Stability against breakup of charges (+3, +2, −2, −2) of masses (1.5, 1.5, 1, 1) in a plane

Four point charges move in a continuous plane, with H = Σ pᵢ²/2mᵢ + Σᵢ<ⱼ qᵢqⱼ/rᵢⱼ and ħ = 1. Particles 1 to 4 have charges +3, +2, −2, −2 and masses 1.5, 1.5, 1, 1. E is the bottom of the spectrum, at zero total momentum, with identical particles symmetric in space. Labels such as 13 name groups of particles. Is there a bound state, and by how much?

All bounds are rounded outwards (lower ones down, upper ones up), with T and the required −V rounded up. Percentages come from the printed numbers and, except the first trial function's, are rounded down.

By the HVZ theorem the continuum starts at the lowest breakup into two fragments. A trial energy proves binding only against lower bounds on those. A fragment with no attraction counts as 0, and a pair with attraction −g/r and ν = 1/mᵢ + 1/mⱼ has −2g²/ν. Triples are bounded below by a verified local energy (Barta) or by their pairs. Upper bounds come from Gaussians or from their own breakups. Rounded outwards:
13, 14: g = 6, ν = 5/3, energy −43.2
23, 24: g = 4, ν = 5/3, energy −19.2
123, 124: [−43.306, −43.200], not shown to be below its pair 13
134: [−58.563, −58.274], at least 34% below its pair 13
234: [−21.616, −21.436], at least 11% below its pair 23

The breakups, up to symmetry, are:
fragments | their charges | energy
13 + 24 | +1, 0 | −62.4
134 + 2 | −1, +2 | [−58.563, −58.274]
123 + 4 | +3, −2 | [−43.306, −43.200]
234 + 1 | −2, +3 | [−21.616, −21.436]
12 + 34 | +5, −4 | 0
The lowest is 13 + 24.

A first trial function is exp(−Σ aᵢⱼrᵢⱼ²), with a₁₃ = a₁₄ = 12, a₂₃ = a₂₄ = 1.9 and the rest zero. Its kinetic energy is Σaν ≈ (2 × 12 × 5/3 + 2 × 1.9 × 5/3) ≈ 46.3. Each ⟨1/r⟩ is √(2π/Ω), where Ω is the pair's resistance in a network of conductances aᵢⱼ: Ω₁₂ = 0.3048, Ω₁₃ = Ω₁₄ = 0.07764, Ω₂₃ = Ω₂₄ = 0.2991, Ω₃₄ = 0.1439. The potential energy is 6 × 4.540 − 12 × 8.996 − 8 × 4.583 + 4 × 6.608 ≈ −90.9. The total, about −44.6, is 29% short of −62.400.

Sums of such Gaussians, symmetrized and with every aᵢⱼ locally optimized as a random search adds terms, under a growing cap on their widths, give in ball arithmetic the upper bounds U. Margins are relative, and rounded down.
Gaussians | U | margin below −62.400 | seconds
1 | −52.4 | −16.1% | 0.02
3 | −63.3 | 1.44% | 0.08
8 | −68.3 | 9.45% | 0.3
20 | −69.813 | 11.8% | 0.8
60 | −70.110 | 12.3% | 1.9
200 | −70.134 | 12.3% | 8.9

U first passes −62.400 with three Gaussians. The system is bound, by at least 7.73. A separate splitting of H into triples gives E ≥ −80.35, so the binding energy is at most 18.0.

In the last trial state (⟨1/r⟩ is rounded so as to raise the energy, and ⟨r⟩ is uncertified):
pairs | qᵢqⱼ | ⟨1/r⟩ | ⟨r⟩ | ⟨r⟩ of the pair alone
12 | +6 | 4.6447 | 0.316 | –
13, 14 | −6 | 11.232 | 0.194 | 0.139
23, 24 | −4 | 7.1040 | 0.275 | 0.208
34 | +4 | 5.8703 | 0.275 | –
Its potential energy is thus V ≤ −140.26, and its kinetic energy is found to be T ≤ 31.651/m₁ + 11.017/m₂ + 20.846/m₃ + 20.846/m₄. For other masses the same state, best dilated, gives E ≤ −V²/(4T). That proves binding if it's below each breakup whose fragments don't have opposite charges, since a 1/r tail binds any that do. For example:
change | T | E ≤ | those breakups ≥ | verdict
m₁ × 0.8 | 75.413 | −65.21 | −58.48 (13 + 24) | bound
m₁ × 1.25 | 65.918 | −74.61 | −66.16 (13 + 24) | bound
m₂ × 0.8 | 71.974 | −68.33 | −60.66 (13 + 24) | bound
m₂ × 1.25 | 68.669 | −71.62 | −64.07 (13 + 24) | bound
m₃ × 0.8 | 75.349 | −65.27 | −59.90 (14 + 23) | bound
m₃ × 1.25 | 65.969 | −74.55 | −68.30 (13 + 24) | bound
m₃ and m₄ × 0.8 | 80.561 | −61.04 | −54.27 (13 + 24) | bound
m₃ and m₄ × 1.25 | 61.799 | −79.58 | −70.91 (13 + 24) | bound
At the original masses it's enough that −V ≥ 132.32 > √(4 × 70.138 × 62.400). The repulsions add up to at most 51.35 and can only raise thresholds, so they could all be 15% stronger.